The 0–0 Franck–Condon factor for ⁷⁴Ge³⁵Cl → ⁷⁴Ge³⁵Cl⁺

In the photoionization of ⁷⁴Ge³⁵Cl, each electronic state has a vibrational Hamiltonian H = −B d²/dρ² + V on ρ = r/rₑ > 0, where r is the bond length and z = 1 − 1/ρ. In cm⁻¹, for the reduced mass 23.739 u, without rotation or electron spin:

⁷⁴Ge³⁵Cl (²Π): rₑ = 2.175 Å, B = 0.1501, V = 285700z² − 310000z³ − 170000z⁴ − 1224000z⁵ + 14000000z⁶, fitted to CCSD(T)/def2-TZVPP energies from 1.98 to 2.52 Å.
⁷⁴Ge³⁵Cl⁺ (¹Σ⁺): rₑ = 2.062 Å, B = 0.167, V = 397000z² − 399000z³ − 308000z⁴ − 1275000z⁵ + 20000000z⁶, fitted to CCSD(T)/def2-TZVPP energies from 1.88 to 2.36 Å.

Outside those ranges each V is only made to keep a single well. These rounded numbers define the problem. Use energy bounds to enclose q, the squared overlap in r of the two exact ground states. All claims are about this model, not about experiment.

Bounds, including any figure marked "at least", are rounded outwards (lower ones down, upper ones up), with Eckart's ε − L and α rounded up, and β − L down. Percentages, ratios and ⟨V⟩ (as ε less the kinetic energy) come from the printed numbers, but ε − L for several functions does not.

If a trial state has energy ε, and L ≤ E₀ and ε < β ≤ E₁, then Eckart's inequality limits its angle α from the ground state: sin²α ≤ (ε − L)/(β − L), in radians. A better L is Temple's, ε − σ²/(β − ε), where σ² is the energy variance. Kratzer's potential D(z − η)² supplies a first L, and β, through its levels D(1 − η)²(1 − g/n²), with g = D/B and n = v + ½ + √(g + ¼).

For ⁷⁴Ge³⁵Cl, V ≥ 229390(z − 0.00021)² − 0.06 (g = 1528200) gives L = 185.3, and V ≥ 228000z² gives β = 554. The state ρ^1378.8 exp(−1377ρ) has kinetic energy 0.1501·1377²/2756.6 = 103.2464 and ⟨V⟩ ≈ 103.5233, so ε ≤ 206.7697. Then sin²α ≤ 21.5/368.7, and α ≤ 0.244. Its energy variance is 28.36, so Temple's bound is L = 206.6880, which gives sin²α ≤ 0.0817/347.3 and α ≤ 0.0154. On a grid, uncertified, α = 0.0043.

For ⁷⁴Ge³⁵Cl⁺, V ≥ 326590z² (g = 1955600) gives L = 233.4, and V ≥ 328000(z − 0.0005)² − 1 gives β = 699.3. The state ρ^1541.76 exp(−1540ρ) has kinetic energy 0.167·1540²/3082.52 = 128.4849 and ⟨V⟩ ≈ 128.6512, so ε ≤ 257.1361. Then sin²α ≤ 23.8/465.9, and α ≤ 0.228. Its energy variance is 33.22, so Temple's bound is L = 257.0609, which gives sin²α ≤ 0.0752/442.2 and α ≤ 0.0131. On a grid, uncertified, α = 0.0038.

In r the trial states decay as exp(−633.10345r) and exp(−746.84772r), and peak at 2.1778 and 2.0644 Å. With I(n, k) = Γ(n)/kⁿ their overlap is

I(2921.56, 1379.95117)/√(I(2758.6, 1266.2069)·I(3084.52, 1493.69544)) ≈ 0.35212 ≈ cos 1.21096.

Angles between states obey the triangle inequality, so with Temple's bounds the exact states are 1.21096 ± 0.0285 apart, and 0.105 ≤ q ≤ 0.144. The table's later rows mix in neighbouring powers of ρ, equally on both sides, and θ is the angle between the two trial states.

functions | L from | ε − L of ⁷⁴Ge³⁵Cl | α of ⁷⁴Ge³⁵Cl | ε − L of ⁷⁴Ge³⁵Cl⁺ | α of ⁷⁴Ge³⁵Cl⁺ | θ | q | width/0.1239981 | time
1 | Kratzer | 21.5 | 0.244 | 23.8 | 0.228 | 1.2110 | [0.00, 0.55] | 444% | –
1 | Temple | 0.0817 | 0.0154 | 0.0752 | 0.0131 | 1.21096 | [0.105, 0.144] | 31% | 4 ms
3 | Temple | 0.0816 | 0.0154 | 0.0755 | 0.0131 | 1.21111 | [0.105, 0.144] | 31% | 7 ms
5 | Temple | 2.33×10⁻⁵ | 0.000260 | 1.63×10⁻⁵ | 0.000193 | 1.2109615 | [0.12368, 0.12429] | 0.49% | 10 ms
7 | Temple | 2.53×10⁻⁷ | 2.70×10⁻⁵ | 2.13×10⁻⁷ | 2.20×10⁻⁵ | 1.21095227 | [0.123962, 0.124027] | 0.052% | 20 ms
9 | Temple | 3.74×10⁻⁹ | 3.29×10⁻⁶ | 1.68×10⁻⁹ | 1.95×10⁻⁶ | 1.210951922 | [0.1239911, 0.1239981] | 0.0056% | 30 ms

Three functions gain almost nothing over one. From 1 to 9 functions the sum of Temple's two gaps shrinks 2.9×10⁷-fold, but that of the angles, which go as their square roots, only 5400-fold. In the last row ⁷⁴Ge³⁵Cl contributes 63% of the total. Harmonic states exp(−a(r − rₑ)²/2), with a₁ = 291.639 and a₂ = 362.627 Å⁻² and centres 0.113 Å apart, would give q = [2√(a₁a₂)/(a₁ + a₂)]·exp(−0.113²a₁a₂/(a₁ + a₂)) ≈ 0.12620, too high by at least 0.0021. In the Franck–Condon approximation, at least 87.6% of the transitions leave ⁷⁴Ge³⁵Cl⁺ vibrationally excited. The nine functions put the zero-point energies in [206.74684, 206.74685] and [257.11438, 257.11439], so it changes by an amount in [50.36753, 50.36755] cm⁻¹.

Gaps and ratios use the printed bounds unless stated. Intermediate decimals and uncertified values are each rounded from full precision.